Delsarte–Yudin bounds for 130 particles on the sphere S⁴ with the logarithmic repulsion −ln r

N = 130 classical particles lie on the unit sphere in ℝ⁵, and r is the chord between two. The energy E sums −ln r over all 8385 pairs, and E₀ is its minimum.

Bounds are rounded outwards (lower ones down, upper ones up). Gaps come from the printed bounds.

With t = x·y = 1 − r²/2, a pair has f(t) = −½ ln(2 − 2t). The zonal polynomials of S⁴ are P₁ = t, P₂ = (5t² − 1)/4, P₃ = (7t³ − 3t)/4, P₄ = (21t⁴ − 14t² + 1)/8, P₅ = (33t⁵ − 30t³ + 5t)/8, P₆ = (429t⁶ − 495t⁴ + 135t² − 5)/64, … By the addition theorem, each structure factor S_k = 1 + (1/65) Σ_pairs P_k(t) is a sum of squares. For h = Σ c_k P_k,
E = 8450 c₀ − 65 h(1) + Σ_pairs (f − h) + 65 Σ_(k≥1) c_k S_k,
so E₀ ≥ 8450 c₀ − 65 h(1) if h ≤ f and c₁, c₂, … ≥ 0.

Where should h touch f? The uniform moments are ⟨t^j⟩ = 0, 1/5, 0, 3/35, 0, 1/21, 0, 1/33, 0, … If S₁ to S_m vanished, a particle's 129 partners would have Σ t^j = 130⟨t^j⟩ − 1 = −1, 25, −1, 71/7, −1, 109/21, −1, 97/33, −1, … up to j = m. Rule m, the Gauss or Radau quadrature for these sums, puts w partners at each root t of a polynomial. As f's derivatives are nonnegative, its Hermite interpolant there is an h ≤ f. Each has c_k ≥ 0, and proves E₀ ≥ 65 Σ w f. The last column is the rule's own 1 + Σ w P_(m+1)(t), which no real configuration can make negative. All entries are calculated from the unrounded t and w.
m | polynomial | t (w) | f(t) | lower bound | S_(m+1)
1 | 129t + 1 | −0.008 (129) | −0.3504 | −2939 | −31
2 | (t + 1)(16t − 3) | −1 (21.21), 3/16 (107.79) | −0.6931, −0.2428 | −2657 | −34
3 | 31t² + t − 6 | −0.456 (63.27), 0.424 (65.73) | −0.5345, −0.07066 | −2500.4 | −14
4 | (t + 1)(21t² − 5t − 3) | −1 (6.22), −0.277 (73.25), 0.515 (49.53) | −0.6931, −0.4689, 0.01556 | −2462.8 | −15
5 | 77t³ + 7t² − 31t − 1 | −0.666 (28.57), −0.032 (67.2), 0.607 (33.24) | −0.6018, −0.3624, 0.1207 | −2439.4 | −6.9
6 | (t + 1)(105t³ − 21t² − 35t + 3) | −1 (2.36), −0.530 (39.41), 0.083 (60.62), 0.647 (26.6) | −0.6931, −0.5593, −0.3031, 0.1740 | −2432.61 | −6.3
7 | 84t⁴ + 21t³ − 49t² − 7t + 3 | −0.784 (13.07), −0.341 (44.5), 0.197 (49.97), 0.678 (21.46) | −0.6361, −0.4931, −0.2367, 0.2194 | −2429.23 | −2.0
8 | (t + 1)(99t⁴ + 6t³ − 54t² − 2t + 3) | −1 (0.84), −0.706 (18.01), −0.271 (44.02), 0.232 (45.89), 0.685 (20.23) | −0.6931, −0.6138, −0.4663, −0.2149, 0.2306 | −2428.693 | 1.2
At m = 9, 165t⁵ + 231t⁴ − 66t³ − 126t² − 3t + 7 has a root outside (−1, 1). Rule 8 has S₁₀ = 7.6, S₁₁ = −1.1, S₁₂ = −2.2, S₁₃ = 0.70, S₁₄ = 2.3.

For an explicit h of degree 5, round the nodes to −0.7, −0.7, 0, 0, 0.6, 0.6 (doubled where h is tangent). Calculated unrounded and shown to 5 decimals, f's divided differences are
order 0: −0.61189, −0.61189, −0.34657, −0.34657, 0.11157, 0.11157
order 1: 0.29412, 0.37902, 0.5, 0.76358, 1.25
order 2: 0.12129, 0.17283, 0.43929, 0.81071
order 3: 0.07363, 0.20497, 0.61902
order 4: 0.10103, 0.3185
order 5: 0.16728
h = −0.61189 + 0.29412(t + 0.7) + 0.12129(t + 0.7)² + 0.07363(t + 0.7)²t + 0.10103(t + 0.7)²t² + 0.16728(t + 0.7)²t²(t − 0.6)
= −0.34657 + 0.5t + 0.22469t² + 0.15653t³ + 0.23486t⁴ + 0.16728t⁵
= −0.2815 + 0.60691 P₁ + 0.30501 P₂ + 0.17634 P₃ + 0.08947 P₄ + 0.04055 P₅.
Here f − h = (t + 0.7)²t²(t − 0.6)² f⁽⁶⁾(ξ)/720 ≥ 0, h(1) = 0.9368 and E₀ ≥ −2440.

Rule 8 violates S₁₁ ≥ 0. Linear programs go further, with h ≤ f proved in interval arithmetic.
degree | k > 8 held at S_k ≈ 0 | nearest shells t (w) with w ≥ 0.01, uncertified | lower bound | next S_k ≤ −0.002 (k ≤ 26) | seconds
11 | 11 | −0.264 (43.66), 0.234 (45.58), 0.685 (20.18) | −2428.677 | S₁₂ = −3.2 | 0.08
12 | 11, 12 | −0.167 (30.86), 0.251 (42.32), 0.687 (19.8) | −2428.584 | S₁₃ = −1.7 | 0.07
13 | 11, 12, 13 | −0.069 (23.59), 0.266 (38.69), 0.688 (19.54) | −2428.531 | S₁₄ = −0.89 | 0.07
14 | 11, 12, 13, 14 | −0.021 (21.92), 0.274 (36.51), 0.689 (19.44) | −2428.513 | S₁₇ = −0.033 | 0.07
26 | 11, 12, 13, 14, 21 | −0.016 (21.51), 0.275 (36.32), 0.689 (19.43) | −2428.512 | – | 0.1

The best of 397 numerical descents has, numerically, 130 inequivalent sites, with t from −0.969 to 0.769. Its verified energy gives −2428.512 ≤ E₀ ≤ −2427.848. Random positions average −2318.3, so the correlation energy (the amount that the upper bound saves) is 109.5. Relative to the correlation energy, the gap is 467% at degree 1, 209% at 2, 66% at 3, 32% at 4, 11% at 5, 4.3% at 6, 1.3% at 7, 0.77% at 8, 0.76% at 11, 0.67% at 12, 0.62% at 13, 0.61% at 14 and 0.61% at 26.

Of the remaining gap of 0.664, Σ (f − h) supplies 48.3% (all shares are uncertified, and from unrounded values). Here the trial's pairs are assigned to the relaxed optimum's nearest shell in t:
r | partners, relaxed | partners, trial | share of gap
0.789 | 19.4 | 19.98 | 40.0%
1.204 | 36.3 | 35.32 | 7.4%
1.425 | 21.5 | 22.92 | 0.4%
1.623 | 24.3 | 17.38 | under 0.1%
1.662 | 10.6 | 17.72 | 0.1%
1.838 | 12.7 | 9.51 | 0.1%
1.917 | 3.71 | 6.02 | 0.2%
1.999 | 0.41 | 0.14 | 0.1%
The S_k supply 51.7%, with 15.9% from those that the next table leaves out. Forbidding P_k at degree 26 adds the last column to the relative gap. A 0 means zero within the solvers' tolerance.
k | c_k | relaxed S_k | trial S_k | share of gap | loss
1 | 0.616 | 0 | 0 | 0% | 2000%
2 | 0.327 | 0 | 1.2×10⁻⁵ | under 0.1% | 387%
6 | 0.0418 | 0 | 0.0095 | 3.9% | 8.8%
7 | 0.0174 | 0 | 0.060 | 10.2% | 2.9%
8 | 0.00450 | 0 | 0.33 | 14.5% | 0.19%
9 | 0 | 2.5 | 3.2 | 0% | 0
10 | 0 | 4.6 | 2.3 | 0% | 0
11 | 0.00110 | 0 | 0.67 | 7.2% | 0.056%

No slack term can exceed the gap, so a ground state has every r ≥ 0.17 (by interval bounds on the last f − h; the trial's least is 0.679) and S₁ ≤ 0.664/(65c₁) ≤ 0.017, or |Σx| ≤ 1.5.